Conditions for an energy difference from 2-RDM bounds: 8 electrons in 6 orbitals of the molecule CH₃ClS (SMILES CSCl) with its C–S–Cl angle at 160°

The molecule CH₃ClS (SMILES CSCl), with its C–S–Cl angle set to 160°. Bond lengths in Å: C–S 1.81; S–Cl 2.03. We keep 8 electrons in 6 delocalized RHF/cc-pVDZ orbitals, named by their main parts, and freeze the other 34. Filled in the mean field: 1 = σ(S–Cl) + sp(S) + σ(C–S), 2 = σ(S–Cl) − σ(C–S), 3 = σ(S–Cl) − sp(S) + σ(C–S), 4 = p(S). Empty: 5 = σ*(S–Cl) − σ*(C–S), 6 = σ*(S–Cl) + σ*(C–S).

H = Σ h_pq E_pq + ½ Σ (pq|rs)(E_pq E_rs − δ_qr E_ps), where E_pq = a_p†a_q + b_p†b_q, and a and b annihilate up and down electrons. Our bounds are for this finite model, defined by these rounded integrals, with h_pq = h_qp, (pq|rs) = (qp|rs) = (rs|pq) and all others zero. Repulsion integrals under 15 were replaced by their mean field. All energies are in millihartree.
h11 = −3767, h22 = −3251, h33 = −3070, h44 = −3161, h55 = −2679, h66 = −2536, h12 = 36, h13 = 118, h15 = −330, h16 = 32, h25 = −144, h26 = −444, h35 = −233
(11|11) = 482, (11|22) = 423, (11|33) = 421, (11|44) = 448, (11|55) = 392, (11|66) = 413, (22|22) = 432, (22|33) = 365, (22|44) = 367, (22|55) = 379, (22|66) = 406, (33|33) = 439, (33|44) = 400, (33|55) = 340, (33|66) = 375, (44|44) = 475, (44|55) = 349, (44|66) = 373, (55|55) = 384, (55|66) = 361, (66|66) = 451
(12|12) = 117, (13|13) = 75, (14|14) = 84, (15|15) = 66, (16|16) = 46, (23|23) = 43, (24|24) = 16, (25|25) = 72, (26|26) = 76, (34|34) = 30, (35|35) = 39, (36|36) = 44, (45|45) = 22, (46|46) = 16, (56|56) = 73
(11|15) = 67, (11|25) = 23, (11|26) = 79, (11|35) = 36, (22|13) = 19, (22|15) = 15, (22|26) = 24, (33|13) = −60, (33|15) = 27, (33|25) = 22, (33|26) = 59, (33|35) = 40, (44|12) = −18, (44|13) = −38, (44|15) = 68, (44|16) = −16, (44|25) = 27, (44|26) = 81, (44|35) = 41, (55|12) = 18, (55|13) = 27, (55|15) = 39, (55|26) = 17, (66|12) = −55, (66|23) = −40, (66|25) = 57, (66|26) = 15, (66|36) = 32, (66|56) = −46
(12|16) = 34, (12|23) = 50, (12|25) = −58, (12|35) = −16, (12|36) = −47, (12|56) = 68, (13|26) = −30, (13|35) = −15, (13|56) = −17, (14|34) = −28, (14|45) = 31, (15|26) = 43, (15|35) = 32, (15|36) = −15, (16|25) = 15, (16|26) = −18, (23|25) = −39, (23|36) = −16, (23|56) = 46, (25|35) = 16, (25|36) = 41, (25|56) = −51, (26|35) = 38, (26|36) = −22, (26|56) = 29, (36|56) = −39

Let Δ be the energy of the lowest doublet with 7 electrons less that of the lowest singlet with 8, which is an ionization energy within these orbitals. The difference of two lower bounds only estimates Δ. A rigorous window takes each lower bound against the other state's upper bound, so its width is the sum of the two gaps. Which conditions narrow it? The variational 2-RDM (two-electron reduced density matrix) lower bound, or bootstrap, is a semidefinite program. Its unknowns are the one- and two-body moments (expectation values), and it minimizes ⟨H⟩ under conditions that the true state meets. The moments that it finds, the minimizer, need not be those of any state. They can be taken real, and averaged over spin rotations and the changes of orbitals' signs that leave H unchanged. For an open shell, averaging over rotations makes the program smaller but the bound weaker. We start with the sum rules ⟨N⟩ = 8, ⟨E_pq N⟩ = 8⟨E_pq⟩ and ⟨S²⟩ = 0 for the singlet, or ⟨N⟩ = 7, ⟨E_pq N⟩ = 7⟨E_pq⟩ and ⟨S²⟩ = ¾ for the doublet, and with ⟨O†O⟩ ≥ 0 for every O that removes two electrons (the P condition), adds two (Q) or moves one (G). At each step we try further conditions, going on to larger ones, up to a limit, if none gains much. We shortlist them by their results, and from that list keep for both states the cheapest that narrows the window at least nine tenths as much as the best. Where a cost differs between the states we give the larger.

For orbital 1, say, α1 = a1†a1, β1 = b1†b1, α1′ = 1 − α1, n1 = E11, m1 = 2 − n1, q1 = n1 − 1, S1 is its spin, and z1 and s1 project on zero and single occupation. Numbers are computed in floating point unless they are called proved. Proved bounds are rounded outwards. Unproved energies and gains can be off by 1 in their last digit, as we round them so that they add up. Working uses the printed numbers, an expectation value given without working uses the unrounded moments, and a 0 may be a small number rounded.

The upper bounds come from trial states. Their main configurations are given as the number of electrons in each orbital, with their weights rounded down.
With 8 electrons, the lowest singlet eigenvector is at −15738.901, with 222200 96.0%, 220220 0.87%, 211211 0.85%, 202220 0.47%, 121220 0.35%, 112211 0.23%.
With 7 electrons, the lowest doublet eigenvector is at −15377.319, with 222100 93.1%, 221110 2.3%, 212101 1.0%, 122110 0.82%, 211111 0.50%, 202120 0.49%.
They put Δ at 361.582.

Step 1. P, Q and G leave gaps of 1.586 and 6.789. So the difference of the two lower bounds has an error of −5.203, and the window on Δ has width 8.375.

We look at the singlet. We show a few of the moments, rounded, in units of 10⁻⁴. We mostly pick ones that differ a lot from the trial state's, or that a test below depends on.
moment | meaning | trial state | minimizer
m3 | holes in orbital 3 | 359 | 391
n5 | electrons in orbital 5 | 553 | 586
m2n6 | holes in orbital 2 times electrons in orbital 6 | 231 | 289
m3n5 | holes in orbital 3 times electrons in orbital 5 | 550 | 624
n5n6 | electrons in orbital 5 times electrons in orbital 6 | 127 | 192
E51² | a pair from orbital 1 to orbital 5 | −639 | −770
E62² | a pair from orbital 2 to orbital 6 | −976 | −1093
Against the trial state, the minimizer changes the terms of H that move no electrons by +2.30. Among the others, it saves most on moving a pair from orbital 2 to orbital 6 (−0.89), then a pair from orbital 1 to orbital 5 (−0.87), then two electrons from orbitals 2 and 3 to orbitals 5 and 6 (−0.58).
With K = n5 + n6 electrons excited, ⟨K(K − 1)⟩/⟨K⟩ would be 1 for double excitations alone. It is 1.01 in the trial state and 1.18 in the minimizer, whose excitations come in larger bunches.

We look at the doublet.
moment | meaning | trial state | minimizer
q4 | excess electrons in p(S) | 0 | 181
s4 | p(S) singly occupied | 10000 | 9796
m2n6 | holes in orbital 2 times electrons in orbital 6 | 270 | 399
S1·S4 | spin correlation of orbital 1 and p(S) | −40 | −116
E51 | an electron from orbital 1 to orbital 5 | 908 | 853
Against the trial state, the minimizer changes the terms of H that move no electrons by +7.42. Among the others, it saves most on moving an electron from orbital 1 to orbital 5 (−3.51), then a pair from orbital 2 to orbital 6 (−2.42), then two electrons from orbitals 2 and 3 to orbitals 5 and 6 (−2.09).

To find the numbered tests, we scan thousands of simple inequalities at the minimizer, and pick a few that it breaks, favouring short ones with a large estimated gain.

(1) The spin of p(S) can couple to orbital 1 only while that holds one electron, and S1·S4 is −¾ in a singlet and ¼ in a triplet. So S1·S4 ≥ −¾ s1.
⟨¾ s1 + S1·S4⟩ = ¾(97) + (−116) ≈ −43, which is impossible. The trial state gives 58. Mixing in 43/101 ≈ 43% of the trial state would repair it, so alone it can close at most that much of the gap.

Erdahl's T1 condition is ⟨O†O + OO†⟩ ≥ 0 for any sum O of products of three annihilators. The three-body terms cancel.
(2) This tests the amplitude for moving an electron from orbital 3 to orbital 5 with the T1 operators u = a2a5a6 and v = a2a3a6, writing (u,v) for ⟨u†v + vu†⟩.
(u,u) = ⟨α2α5α6 + α2′α5′α6′⟩ = ⟨α2′ − α2′α5 − α2′α6 + α5α6⟩ = 183 − 111 − 127 + 36 = −19, which is already impossible
(v,v) = ⟨α2α3α6 + α2′α3′α6′⟩ = ⟨α6 + α2′α3′ − α2′α6 − α3′α6⟩ = 152 + 29 − 127 − 61 = −7, which is already impossible
(u,v) = ⟨−a5†a3α2′ + a5†a3α6⟩ = −16 + 23 = 7
For O = 2u − v, (O,O) = 4(−19) + (−7) − 4(7) = −111, which is impossible. The trial state gives 6.7.

T2 is like T1, but for products of a creator followed by two annihilators. Braces limit O to some orbitals. Three sets in braces give the orbitals for each of O's three factors. We can ask that a few orbitals have a positive reduced density matrix, with only the electron numbers and spins that the other orbitals can complete. Its higher moments are new unknowns, shared with any other condition on those orbitals.
A condition's cost is its number of Lagrange multipliers: one for an equation or inequality, and r(r + 1)/2 for each spin block with r rows, which makes 2034 for P, Q and G. Its gain is the rise in the bound when we add it and solve again.
To search for good orbitals for a type of condition, we estimate the gains of many choices for one state, solve with up to three of the most promising, and list the best for that state. Other candidates may just take the orbitals of a numbered test. In all we solve with 13 conditions, and list 8.
condition | cost | singlet's gain | doublet's gain | error | width
(2) alone | 1 | 0.000 | 0.382 | −4.821 | 7.993
(1) alone | 1 | 0.000 | 0.236 | −4.967 | 8.139
T1 on {2}{6}{3,5} | 13 | 0.000 | 0.397 | −4.806 | 7.978
density matrix of {1,4} | 15 | 0.000 | 0.236 | −4.967 | 8.139
T2 on {4}†{2,6}{1,5,6} | 81 | 0.000 | 0.599 | −4.604 | 7.776
T1 on {1,2,3,6} | 220 | 0.031 | 0.240 | −4.994 | 8.104
T1 on {2,3,5,6} | 220 | 0.026 | 0.518 | −4.711 | 7.831
T1 on {1,2}{5,6}{1,3,5,6} | 289 | 0.000 | 1.583 | −3.620 | 6.792
We keep T1 on {1,2}{5,6}{1,3,5,6}, and the gaps become 1.586 and 5.206.

Step 2. The doublet has the larger gap.
moment | meaning | trial state | minimizer
s4 | p(S) singly occupied | 10000 | 9882
z1 | orbital 1 empty | 13 | 41
S1·S4 | spin correlation of orbital 1 and p(S) | −40 | −104
S2·S4 | spin correlation of orbital 2 and p(S) | −13 | 61
E51 | an electron from orbital 1 to orbital 5 | 908 | 858

The negative eigenvalues of the whole T1 matrix, over spin orbitals, add up to −795 in those units, with most weight on products of the orbitals 245 (14%), 246 (11%), 346 (10%) and 146 (8%). Those of T2 add up to −4214, led by 5†45 (5%), 1†15 (4%), 1†14 (4%) and 2†26 (3%).

(3) The spin of orbital 1 can't pair fully with orbitals 3, 4 and 5 at once. They have spin j ≤ 3/2, and its product with a spin ½ is at least −(j + 1)/2. So S1·(S3 + S4 + S5) ≥ −(5/4) s1.
⟨(5/4) s1 + S1·S3 + S1·S4 + S1·S5⟩ = (5/4)(108) + (−30) + (−104) + (−49) = −48, which is impossible. The trial state gives 60. So alone it can close at most 48/108 ≈ 44% of the gap.

(4) This tests the spins and occupations of orbitals 2, 4 and 6 with the T1 operators u = a2b4a6, v = b2a4a6 and w = a2a4b6.
(u,u) = ⟨α2β4α6 + α2′β4′α6′⟩ = ⟨α2′ − α2′β4 − α2′α6 + β4α6⟩ = 181 − 128 − 121 + 68 = 0
(v,v) = ⟨β2α4α6 + β2′α4′α6′⟩ = ⟨β2′ − β2′α4 − β2′α6 + α4α6⟩ = 181 − 128 − 64 + 87 = 76
(w,w) = ⟨α2α4β6 + α2′α4′β6′⟩ = ⟨α2′ − α2′α4 − α2′β6 + α4β6⟩ = 181 − 87 − 64 + 68 = 98
(u,v) = ⟨−a2†b4†b2a4⟩ = 41
(u,w) = ⟨−a4†b6†b4a6⟩ = 19
(v,w) = ⟨−a2†b6†b2a6⟩ = −57
For O = 3u − 2v − w, (O,O) = 9(0) + 4(76) + 98 − 12(41) − 6(19) + 4(−57) = −432, which is impossible. The trial state gives 1057.

Doublet or quartet limits O to that spin.
We solve with 31 conditions, and list 11. From a long list like this one we also drop some at random, but never the best of all for that state.
condition | cost | singlet's gain | doublet's gain | error | width
(3) alone | 1 | 0.000 | 0.161 | −3.459 | 6.631
(4) with any coefficients | 6 | 0.000 | 0.062 | −3.558 | 6.730
density matrix of {1,4} | 15 | 0.000 | 0.062 | −3.558 | 6.730
(4) for every choice of orbitals | 120 | 0.000 | 0.056 | −3.564 | 6.736
T1 on {1,2,3,6} | 220 | 0.031 | 0.000 | −3.651 | 6.761
T1 on {1,2,3,5} | 220 | 0.000 | 0.106 | −3.514 | 6.686
density matrices of {1,3,4}, {1,4,5}, {1,4,6} and {2,4,6} | 416 | 0.028 | 1.318 | −2.330 | 5.446
quartet T2 on {1,2,3,5,6}†{1,5,6}{2,5,6} | 465 | 0.541 | 0.669 | −3.492 | 5.582
T1 on {2,6}{1,2,4}{3,4,5} | 587 | 0.000 | 0.826 | −2.794 | 5.966
density matrix of {1,2,4,5} | 846 | 0.040 | 1.960 | −1.700 | 4.792
T1 on {1,2,3,5,6} | 875 | 0.437 | 1.083 | −2.974 | 5.272
We keep the density matrix of {1,2,4,5}, and the gaps become 1.546 and 3.246.

Step 3. The doublet has the larger gap.
moment | meaning | trial state | minimizer
m3 | holes in orbital 3 | 391 | 483
q4 | excess electrons in p(S) | 0 | 68
s4 | p(S) singly occupied | 10000 | 9899
E51 | an electron from orbital 1 to orbital 5 | 908 | 891
E62² | a pair from orbital 2 to orbital 6 | −839 | −1038

We solve with 10 conditions, and list 5.
condition | cost | singlet's gain | doublet's gain | error | width
density matrix of {2,5,6} | 104 | 0.090 | 0.146 | −1.644 | 4.556
density matrices of {2,3,6}, {2,4,6} and {2,5,6} | 312 | 0.106 | 0.196 | −1.610 | 4.490
T2 on {1,2,5,6}†{2}{3,5,6} | 378 | 0.000 | 0.169 | −1.531 | 4.623
density matrix of {1,2,5,6} | 846 | 1.066 | 1.601 | −1.165 | 2.125
T1 on {1,2,3,5,6} | 875 | 0.471 | 0.884 | −1.287 | 3.437
We keep the density matrix of {1,2,5,6}, and the gaps become 0.480 and 1.645.

Step 4. The doublet has the larger gap.
moment | meaning | trial state | minimizer
q4 | excess electrons in p(S) | 0 | 74
s4 | p(S) singly occupied | 10000 | 9897
m3q4 | holes in orbital 3 times excess electrons in p(S) | 0 | 93
E31 | an electron from orbital 1 to orbital 3 | −207 | −200
E51 | an electron from orbital 1 to orbital 5 | 908 | 906

T2′ extends T2 by letting each of its two squares add its own single annihilators, on any of the same orbitals, to O.
We solve with 17 conditions, and list 8.
condition | cost | singlet's gain | doublet's gain | error | width
density matrix of {4,5,6} | 104 | 0.028 | 0.008 | −1.185 | 2.089
T1 on {1,2,3,5} | 220 | 0.000 | 0.030 | −1.135 | 2.095
density matrix of {1,3,5,6} | 846 | 0.177 | 0.642 | −0.700 | 1.306
T2 on {1,2,3,6}†{2,6}{2,3,5} | 1200 | 0.026 | 0.143 | −1.048 | 1.956
T2′ on {2,3,6}†{2,5,6}{2,3,5,6} | 1602 | 0.044 | 0.194 | −1.015 | 1.887
all of T1 | 2695 | 0.233 | 0.690 | −0.708 | 1.202
T2′ on {1,2,3,5,6}†{2,5,6}{3,5,6} | 3705 | 0.243 | 0.487 | −0.921 | 1.395
T2 on {2,3,5,6}†{2,5,6}{1,2,3,5,6} | 4236 | 0.210 | 0.431 | −0.944 | 1.484
We keep all of T1, and the gaps become 0.247 and 0.955.

Step 5. The doublet has the larger gap.
moment | meaning | trial state | minimizer
m3 | holes in orbital 3 | 391 | 432
q4 | excess electrons in p(S) | 0 | 39
s4 | p(S) singly occupied | 10000 | 9958
E51 | an electron from orbital 1 to orbital 5 | 908 | 902
E52² | a pair from orbital 2 to orbital 5 | −1363 | −1400

We solve with 9 conditions, and list 6.
condition | cost | singlet's gain | doublet's gain | error | width
density matrix of {2,3,5,6} | 846 | 0.089 | 0.225 | −0.572 | 0.888
T1 on {1,2,3,4,5} | 875 | 0.000 | 0.000 | −0.708 | 1.202
T2′ on {2,3,6}†{2,6}{1,3,5} | 1252 | 0.000 | 0.012 | −0.696 | 1.190
T2 on {1,2,3,5,6}†{3,5,6}{2,3,5,6} | 3315 | 0.012 | 0.074 | −0.646 | 1.116
T2 on {1,2,3,5,6}†{1,2,5,6}{1,2,3,5,6} | 8535 | 0.156 | 0.255 | −0.609 | 0.791
T2′ on {1,2,3,5,6}†{1,2,5,6}{1,3,5,6} | 9150 | 0.181 | 0.418 | −0.471 | 0.603
We keep T2′ on {1,2,3,5,6}†{1,2,5,6}{1,3,5,6}, and the gaps become 0.066 and 0.537.

For comparison, P, Q and G would leave 0.906 and 2.844 with all of T1 at a cost of 2695, or 0.016 and 0.102 with all of T2′ at a cost of 30201.

For the member of the multiplet with Sz = S, which S₊ annihilates, instead of the average over rotations, P, Q and G alone would cost 5772 and leave an energy gap of 2.518 for the doublet.

For the conditions that we kept, the Lagrange multipliers write H as a constant plus terms with nonnegative expectation values (a sum-of-squares certificate, too long to print). Rounding them and the trial states, checking in exact arithmetic and rounding the result outwards proves −15738.968 ≤ E(singlet) ≤ −15738.901 and −15377.857 ≤ E(doublet) ≤ −15377.319.
So 361.044 ≤ Δ ≤ 361.649.